Heat-bath dynamics of an Ising chain with second-neighbour coupling

Each site of an infinite chain has a spin + or −. A configuration's weight has a factor 2 for each pair of equal neighbours, 2 for each equal pair at distance 2 and 4 for each + spin. At rate 1 each site is redrawn given all the others. Bound the generator's gap Δ in equilibrium.

All bounds are rounded outwards (lower ones down, upper ones up). The percentage width comes from the printed bounds, as does the percentage after “at least”, which is rounded down.

Minus the generator is H = Σhᵢ, with projectors hᵢ = 1 − (conditional average over site i). In each context, with a dot for that site, the odds of +:− are
64:1 in ++·++
16:1 in ++·+− ++·−+ +−·++ −+·++
4:1 in ++·−− +−·+− +−·−+ −+·+− −+·−+ −−·++
1:1 in +−·−− −+·−− −−·+− −−·−+
1:4 in −−·−−

Path coupling gives Δ ≥ κ if a one-site difference between two copies always heals faster, by κ, than it spreads. It spreads to a neighbour at the difference of that neighbour's two flip rates. The worst contexts, one for each net rate:
context | healing rate | spreading rates at offsets −2,−1,1,2 | net
++++·−−−+ | 1 | 48/1105, 12/85, 3/10, 3/10 | 14/65
+++−·−+−+ | 1 | 12/85, 12/85, 3/10, 3/10 | 2/17
++−+·−−−+ | 1 | 48/1105, 3/10, 3/10, 3/10 | 25/442
++−−·−+−+ | 1 | 12/85, 3/10, 3/10, 3/10 | −7/170
+−+−·−+−+ | 1 | 3/10, 3/10, 3/10, 3/10 | −1/5
So it fails.

On 2 free sites (in parentheses) between fixed ones, the nonzero blocks of H are
++(++,+−,−+,−−)++: [[34,−17,−17,0], [−1088,1153,0,−65], [−1088,0,1153,−65], [0,−1040,−1040,2080]]/1105, eigenvalues 0, 0.957, 1.04, 2
++(++,+−,−+,−−)+− (and 1 more with this spectrum): [[82,−65,−17,0], [−1040,1105,0,−65], [−1088,0,1309,−221], [0,−1040,−884,1924]]/1105, eigenvalues 0, 0.922, 1.08, 2
++(++,+−,−+,−−)−+ (and 2 more with this spectrum): [[10,−5,−5,0], [−80,97,0,−17], [−80,0,97,−17], [0,−68,−68,136]]/85, eigenvalues 0, 73/85, 97/85, 2
++(++,+−,−+,−−)−− (and 3 more with this spectrum): [[44,−34,−10,0], [−136,170,0,−34], [−160,0,245,−85], [0,−136,−85,221]]/170, characteristic polynomial x(x − 2)(425x² − 850x + 407), eigenvalues 0, (85 − 3√34)/85, (85 + 3√34)/85, 2
+−(++,+−,−+,−−)−+ (and 5 more with this spectrum): [[4,−2,−2,0], [−8,13,0,−5], [−8,0,13,−5], [0,−5,−5,10]]/10, eigenvalues 0, 7/10, 13/10, 2

On 3 free sites, the slowest blocks of H are
+−(+++,++−,+−+,+−−,−++,−+−,−−+,−−−)−− (and 1 more with this spectrum): [[78,−34,−34,0,−10,0,0,0], [−136,255,0,−85,0,−34,0,0], [−136,0,255,−85,0,0,−34,0], [0,−85,−85,255,0,0,0,−85], [−160,0,0,0,330,−85,−85,0], [0,−136,0,0,−85,357,0,−136], [0,0,−136,0,−85,0,357,−136], [0,0,0,−85,0,−34,−34,153]]/170, characteristic polynomial x(10x − 13)(10x − 23)(x − 3)(1700x⁴ − 9180x³ + 17213x² − 13014x + 3164), eigenvalues 0, 0.461, 1.21, 13/10, 1.49, …
−−(+++,++−,+−+,+−−,−++,−+−,−−+,−−−)−−: [[6,−2,−2,0,−2,0,0,0], [−8,18,0,−5,0,−5,0,0], [−8,0,18,−5,0,0,−5,0], [0,−5,−5,18,0,0,0,−8], [−8,0,0,0,18,−5,−5,0], [0,−5,0,0,−5,18,0,−8], [0,0,−5,0,−5,0,18,−8], [0,0,0,−2,0,−2,−2,6]]/10, eigenvalues 0, 2/5, 13/10 (×2), 7/5, 23/10 (×2), …

A short certificate, checked exactly, is M = 0.5{h₁,h₂} + 0.5{h₂,h₃} + {h₁,h₃} + ΣᵢΣ_P aᵢ(P) Pᵢ ≥ 0, where h = ΣP, with one projector P for each context:
context | a₁, a₂, a₃ | 1 − Σa
++·++ | 0.2, 0.37, 0.23 | 0.2
++·+− | 0.2, 0.39, 0.21 | 0.2
++·−+ | 0.7, −0.37, 0.47 | 0.2
++·−− | −0.2, 0.2, 0.8 | 0.2
+−·++ | 0.5, −0.37, 0.67 | 0.2
+−·+− | 0.15, −0.35, 1 | 0.2
+−·−+ | 0.4, 0, 0.4 | 0.2
+−·−− | 0.16, 0.15, 0.49 | 0.2
−+·++ | 0.23, 0.39, 0.18 | 0.2
−+·+− | 0.25, 0.25, 0.3 | 0.2
−+·−+ | 1.01, −0.4, 0.19 | 0.2
−+·−− | 0.06, 0.7, 0.04 | 0.2
−−·++ | 0.8, 0.2, −0.2 | 0.2
−−·+− | 0.05, 0.7, 0.05 | 0.2
−−·−+ | 0.5, 0.15, 0.15 | 0.2
−−·−− | 0.45, −0.1, 0.45 | 0.2
The anticommutators have total weight 1 at each distance up to 2, as in H², and farther terms commute and have products ≥ 0. So the translates of M add up to at most H² − 0.2H, and Δ ≥ 0.2.

The transfer matrix on ++, +−, −+, −− is [[16,1,0,0], [0,0,8,2], [8,2,0,0], [0,0,4,4]]. From x⁴ − 20x³ + 48x² + 240x − 576 = 0 its top eigenvalue is 16.28, with left vector (1, 0.06572, 0.03493, 0.01070) and right (1, 0.2794, 0.5257, 0.1713). Unrounded, these give P(+++) = 0.94635, P(++−) = 0.01653, P(+−+) = 0.01635, P(+−−) = 0.00133, P(−++) = 0.01653, P(−+−) = 0.00115, P(−−+) = 0.00133, P(−−−) = 0.00043.

Upper bounds. A test function Σₓe^(ikx)uₓ gives Δ ≤ f/S, its Dirichlet form over its variance, per site. Below, [w] is 1 where the string w occurs and 0 elsewhere. For u = spin at k = 0, f sums probability × rate × |change|² over one direction of each move that contributes: ++(−→+)++ 0.0143 × 64/65 × 4; ++(−→+)+− 0.000998 × 16/17 × 4; ++(−→+)−+ 0.000939 × 16/17 × 4; ++(−→+)−− 0.000306 × 4/5 × 4; −+(−→+)++ 0.000998 × 16/17 × 4; −+(−→+)+− 0.0000697 × 4/5 × 4; −+(−→+)−+ 0.0000656 × 4/5 × 4; −+(−→+)−− 0.0000214 × 1/2 × 4; +−(−→+)++ 0.000939 × 16/17 × 4; +−(−→+)+− 0.0000656 × 4/5 × 4; +−(−→+)−+ 0.000247 × 4/5 × 4; +−(−→+)−− 0.0000804 × 1/2 × 4; −−(−→+)++ 0.000306 × 4/5 × 4; −−(−→+)+− 0.0000214 × 1/2 × 4; −−(−→+)−+ 0.0000804 × 1/2 × 4; −−(−→+)−− 0.0000262 × 1/5 × 4. S is the Fourier sum of the covariances at all distances, and both come from unrounded values. The best few distinct bounds from each length of string, with k the best multiple of π/2 or π/3 for each u:
u | mean | covariance at distance 0, 1, … | k | S | f | Δ ≤
spin | 0.961 | 0.0763, 0.00555, 0.00484 | 0 | 0.0995 | 0.0747 | 0.751
[++] | 0.963 | 0.0357, 0.0192, 0.00298 | 0 | 0.0836 | 0.0664 | 0.795
[+−] | 0.0177 | 0.0174, −0.000313, 0.000755 | 0 | 0.0184 | 0.0163 | 0.886
[+++] | 0.946 | 0.0508, 0.0345, 0.0186 | 0 | 0.1660 | 0.1364 | 0.822
[++−] | 0.0165 | 0.0163, −0.000273, −0.000273 | 0 | 0.015061 | 0.014246 | 0.946
[++++] | 0.930 | 0.0650, 0.0490, 0.0334, 0.0179 | 0 | 0.2744 | 0.2313 | 0.843
Optimizing u on 3, 4, 5, 7, 9 sites (4, 8, 16, 64, 256 parameters, 0.5 s) gives Δ ≤ 0.738, 0.732, 0.730, 0.729, 0.729 at k = 0.

Lower bounds. Let εₘ be the least nonzero level of m consecutive terms with the worst fixed boundary. Terms more than 2 apart commute, so their products are ≥ 0, and ‖h‖ ≤ 1. Squaring the block and adding its translates, as Knabe did, then gives Δ ≥ (mεₘ − 2²)/(m − 2), which no length below makes positive. More flexibly, a semidefinite program makes Σᵢⱼhᵢhⱼ/(m − |i − j|) − γΣhᵢ/m + Y⊗1 − 1⊗Y ≥ 0 on the block, where Y acts on the excited states of m − 1 terms, within each class of strings that they connect. Over all translates Y cancels and only distant products are missing, so H² ≥ γH and Δ ≥ γ.
m | largest matrix | εₘ ≥ | that boundary | unknowns in Y | γ | seconds
3 | 8 | 2/5 | −−…−− | 96 | 0.212 | 0.06
4 | 16 | 0.3212 | −−…−− | 448 | 0.421 | 0.1
5 | 32 | 0.3270 | −−…−− | 1920 | 0.589 | 2
6 | 64 | 0.3628 | −−…−− | 7936 | 0.703 | 86
7 | 128 | 0.4092 | −−…−− | – | not run | 0.1
8 | 256 | 0.4562 | −−…−− | – | not run | 0.6

What mattered at m = 5. Each version of that inequality is limited by a worst block state (uncertified), whose products at distance 0, 1, … add up to about the best γ, in units of its energy. With Y = 0 it has 12, 22, 32, 22, 12% of its energy on successive terms, whereas Y forces equal shares.
version | % of its energy in the leading contexts | products by distance | γ
Y = 0 | −−·−−: 16, ++·−−: 14, −−·++: 14, −+·+−: 7, the rest: 49 | 1.0000, −0.5027, −0.4582, 0.0224, 0.0052 | 0.0666
no products beyond distance 2 | −−·−−: 18, +−·−−: 10, −−·−+: 10, ++·−−: 9, the rest: 53 | 1.000, −0.373, −0.371 | 0.255
full | ++·++: 15, −−·−−: 10, ++·−−: 10, −−·++: 10, the rest: 55 | 1.000, −0.286, −0.274, 0.088, 0.061 | 0.589

So 0.703 ≤ Δ ≤ 0.729, a width of 3.6% of the upper bound. The level ε₈ ≤ 0.4563, with 5, 11, 16, 18, 18, 16, 11, 5% of its energy on successive terms, lies at least 35% below Δ: the ends put it inside the bulk gap.